Ising network of six spins with a mode that stretches two bonds

With Pauli matrices X, Y, Z, and no cut-off on the quanta, whose energy is the unit,
H = h + a†a + gV(a + a†), g = 0.6,
h = 0.25(X₁ + X₂ + X₃ + X₄ + X₅ + X₆) + 0.25(Z₁Z₂ + Z₂Z₃ + Z₂Z₅ + Z₃Z₄ + Z₃Z₆ + Z₄Z₅ + Z₄Z₆ + Z₅Z₆),
V = Z₂Z₅ + Z₃Z₄.
Enclose the lowest energy E.

Bounds are rounded outwards (lower ones down, upper ones up). Gaps come from the printed numbers.

h has the lowest level −1.993. With |A|² = A†A, dropping |a + gV|² leaves h − 0.36V² ≥ −3.261, where
V² = 2 + 2Z₂Z₃Z₄Z₅.
The bound ignores the commutators
C = [h, V] = −0.5i(Y₂Z₅ + Z₂Y₅ + Y₃Z₄ + Z₃Y₄),
D = [V, C] = −X₂ − X₃ − X₄ − X₅,
C†C = 1 + 0.5(X₂X₅ + X₃X₄) + 0.5(Y₂Y₃Z₄Z₅ + Y₂Z₃Y₄Z₅ + Z₂Y₃Z₄Y₅ + Z₂Z₃Y₄Y₅).

Eigenstates have ⟨[H, Va]⟩ = ⟨(C − V)a − gV²⟩ = 0. Adding cg times this and its adjoint turns the square into |a + g(1 − c)V − gcC|², and leaves h − g²[(1 + c²)V² − c(1 − c)D + c²C†C]. Its lowest level, a lower bound on E for any c, is at least −3.252 at c = 0.03, −3.249 at 0.05, −3.248 at 0.1, −3.260 at 0.15 and −3.282 at 0.2 (near the best of eleven values tried, 20 ms in all). For c = 0.1 the operator is
h − 0.3636V² + 0.0324D − 0.0036C†C = −0.7308 + 0.25(X₁ + X₆) + 0.2176(X₂ + X₃ + X₄ + X₅) + 0.25(Z₁Z₂ + Z₂Z₃ + Z₂Z₅ + Z₃Z₄ + Z₃Z₆ + Z₄Z₅ + Z₄Z₆ + Z₅Z₆) − 0.0018(X₂X₅ + X₃X₄) − 0.0018(Y₂Y₃Z₄Z₅ + Y₂Z₃Y₄Z₅ + Z₂Y₃Z₄Y₅ + Z₂Z₃Y₄Y₅) − 0.7272Z₂Z₃Z₄Z₅.

The adiabatic bound works with the coordinate q = (a + a†)/2 instead. The zero-point energy of an oscillator of frequency κ gives a†a ≥ (1 − κ²)q² − (1 − κ)/2, and what is left can be minimized at each q. The lowest level of h + 1.2qV is concave in q, so it lies above its chords, and its slope is at most 2.4 in size. At q = −1.4, −1.2, …, 1.4 it is at least −4.144, −3.678, −3.217, −2.768, −2.342, −1.979, −1.812, −1.994, −2.368, −2.8, −3.253, −3.715, −4.182, −4.653, −5.125. With κ = 0.15 the worst piece is −1.821 − 2.36q + 0.9775q² − 0.425, at q ≈ 1.207, so E ≥ −3.671. A finer and wider grid gives −3.670 at κ = 0.15, and a coherent state at q = 1.2 gives E ≤ −3.212.

Ritz gives −2.638 with 1 quantum, −2.960 with 2, −3.182 with 4 and −3.21925 with 8. From below, E ≥ x if every 64×64 pivot Fₙ = h + n − x − (n + 1)g²VFₙ₊₁⁻¹V is positive, where a completed square shows Fₙ ≥ n/2 for large n. With that and Ritz at 21 quanta, E is in [−3.2193608, −3.2193607] (90 ms). Relative to the shift from h's level (≈ 1.23) the gaps are 3.4% (square), 2.3% (commutator) and 37% (adiabatic).

uncertified means | h | V² | D | C†C
lowest level at c = 0 | −1.89 | 3.80 | 1.03 | 1.03
at c = 0.1 | −1.87 | 3.86 | 0.84 | 1.03
Ritz state, with ⟨a†a⟩ ≈ 1.4 | −1.83 | 3.91 | 0.61 | 1.11

As g varies, with the lower bounds on the left:
g | square | commutator (c) | adiabatic (κ) | E | coherent state
0.15 | −2.062 | −2.058 (0.15) | −2.235 (0.75) | [−2.050, −2.049] | −2.037
0.3 | −2.280 | −2.268 (0.15) | −2.573 (0.5) | [−2.245, −2.244] | −2.223
0.45 | −2.674 | −2.659 (0.1) | −3.040 (0.3) | [−2.630, −2.629] | −2.615
0.6 | −3.261 | −3.248 (0.1) | −3.670 (0.15) | [−3.220, −3.219] | −3.212
0.9 | −5.010 | −5.001 (0.05) | −5.464 (0.1) | [−4.983, −4.982] | −4.980
1.2 | −7.506 | −7.500 (0.03) | −7.977 (0.05) | [−7.488, −7.487] | −7.487